Delsarte–Yudin bounds for 51 pure states on ℂP² with the Riesz repulsion 1/√r

N = 51 pure states of a system with 3 levels act as classical particles. Unit vectors x and y have the distance r = √(1 − |⟨x,y⟩|²). The energy E sums 1/√r over all 1275 pairs, and E₀ is its minimum.

Bounds are rounded outwards (lower ones down, upper ones up). Gaps come from the printed bounds, and shares of the gap are rounded so that they add up.

With t = |⟨x,y⟩|², a pair has f(t) = 1/(1 − t)^(1/4). The zonal polynomials of ℂP² are P₁ = (3t − 1)/2, P₂ = (10t² − 8t + 1)/3, P₃ = (35t³ − 45t² + 15t − 1)/4, P₄ = (126t⁴ − 224t³ + 126t² − 24t + 1)/5, P₅ = (462t⁵ − 1050t⁴ + 840t³ − 280t² + 35t − 1)/6, … By the addition theorem, each structure factor S_k = 1 + (2/51) Σ_pairs P_k(t) is a sum of squares. For h = Σ c_k P_k,
E = 1300.5 c₀ − 25.5 h(1) + Σ_pairs (f − h) + 25.5 Σ_(k≥1) c_k S_k,
so E₀ ≥ 1300.5 c₀ − 25.5 h(1) if h ≤ f and c₁, c₂, … ≥ 0.

Where should h touch f? The uniform moments are ⟨t^j⟩ = 1/3, 1/6, 1/10, 1/15, 1/21, … If S₁ to S_m vanished, a particle's 50 partners would have Σ t^j = 51⟨t^j⟩ − 1 = 16, 15/2, 41/10, 12/5, 10/7, … up to j = m. Rule m, the Gauss or Radau quadrature for these sums, puts w partners at each root t of a polynomial. As f's derivatives are nonnegative, its Hermite interpolant there is an h ≤ f. Each has c_k ≥ 0, and proves E₀ ≥ 25.5 Σ w f. The last column is the rule's own 1 + Σ w P_(m+1)(t), which no real configuration can make negative. All entries are calculated from the unrounded t and w.
m | polynomial | t (w) | f(t) | lower bound | S_(m+1)
1 | 25t − 8 | 8/25 (50) | 1.101 | 1404.0 | −7.9
2 | t(32t − 15) | 0 (15.87), 15/32 (34.13) | 1.000, 1.171 | 1424.11 | −5.1
3 | 140t² − 100t + 11 | 0.136 (29.2), 0.578 (20.8) | 1.037, 1.241 | 1430.55 | −1.5
4 | t(55t² − 45t + 7) | 0 (6.07), 0.209 (26.89), 0.609 (17.04) | 1.000, 1.060, 1.265 | 1431.458 | 1.0
At m = 5, 175t³ − 105t² − 5t + 3 has a root outside (0, 1). Rule 4 has S₆ = 3.9, S₇ = −1.4, S₈ = 1.0, S₉ = 1.1, S₁₀ = 1.4.

For an explicit h of degree 4, round the nodes to 0, 0.2, 0.2, 0.6, 0.6 (doubled where h is tangent). Calculated unrounded and shown to 6 decimals, f's divided differences are
order 0: 1, 1.057371, 1.057371, 1.257433, 1.257433
order 1: 0.286856, 0.330429, 0.500155, 0.785896
order 2: 0.217861, 0.424317, 0.714351
order 3: 0.344094, 0.725085
order 4: 0.634985
h = 1 + 0.286856t + 0.217861t(t − 0.2) + 0.344094t(t − 0.2)² + 0.634985t(t − 0.2)²(t − 0.6)
= 1 + 0.241808t + 0.258019t² − 0.290892t³ + 0.634985t⁴
= 1.136849 + 0.375979 P₁ + 0.210128 P₂ + 0.095768 P₃ + 0.025198 P₄.
Here f − h = t(t − 0.2)²(t − 0.6)² f⁽⁵⁾(ξ)/120 ≥ 0, h(1) = 1.84392 and E₀ ≥ 1431.45.

Rule 4 violates S₇ ≥ 0. Linear programs go further, with h ≤ f proved in interval arithmetic.
degree | k > 4 held at S_k ≈ 0 | nearest shells t (w) with w ≥ 0.01, uncertified | lower bound | next S_k ≤ −0.002 (k ≤ 18) | seconds
7 | 7 | 0.03 (8.98), 0.229 (24.47), 0.613 (16.55) | 1431.510 | S₈ = −0.33 | 0.03
8 | 7, 8 | 0.073 (7.88), 0.239 (22.44), 0.614 (16.38) | 1431.523 | – | 0.03

The best of 1000 numerical descents has, numerically, 17 kinds of site, with t from 0.0003 to 0.690. Its verified energy gives 1431.523 ≤ E₀ ≤ 1431.745. Random positions average 1457.14, so the correlation energy (the amount that the upper bound saves) is 25.40. Relative to the correlation energy, the gap is 109% at degree 1, 30% at 2, 4.7% at 3, 1.1% at 4, 0.93% at 7 and 0.87% at 8.

Of the remaining gap of 0.222, Σ (f − h) supplies 56.9% (all shares are uncertified, and from unrounded values). Here the trial's pairs are assigned to the relaxed optimum's nearest shell in t:
r | partners, relaxed | partners, trial | share of gap
0.621 | 16.4 | 16.59 | 46.6%
0.872 | 22.4 | 20.24 | 9.7%
0.963 | 7.88 | 9.41 | 0.4%
1.000 | 3.29 | 3.76 | 0.2%
The S_k supply 43.1%. Forbidding P_k at degree 8 adds the last column to the relative gap. A 0 means zero within the solvers' tolerance.
k | c_k | relaxed S_k | trial S_k | share of gap | loss
1 | 0.377 | 0 | 2.6×10⁻⁵ | 0.1% | 495%
2 | 0.212 | 0 | 0.00054 | 1.3% | 91%
3 | 0.0980 | 0 | 0.0035 | 3.9% | 27%
4 | 0.0268 | 0 | 0.025 | 7.7% | 3.0%
5 | 0 | 1.3 | 1.8 | 0% | 0
6 | 0 | 3.0 | 2.0 | 0% | 0
7 | 0.00328 | 0 | 0.49 | 18.7% | 0.26%
8 | 0.00173 | 0 | 0.57 | 11.4% | 0.050%

No slack term can exceed the gap, so a ground state has every r ≥ 0.27 (by interval bounds on the last f − h; the trial's least is 0.557) and S₁ ≤ 0.222/(25.5c₁) ≤ 0.024.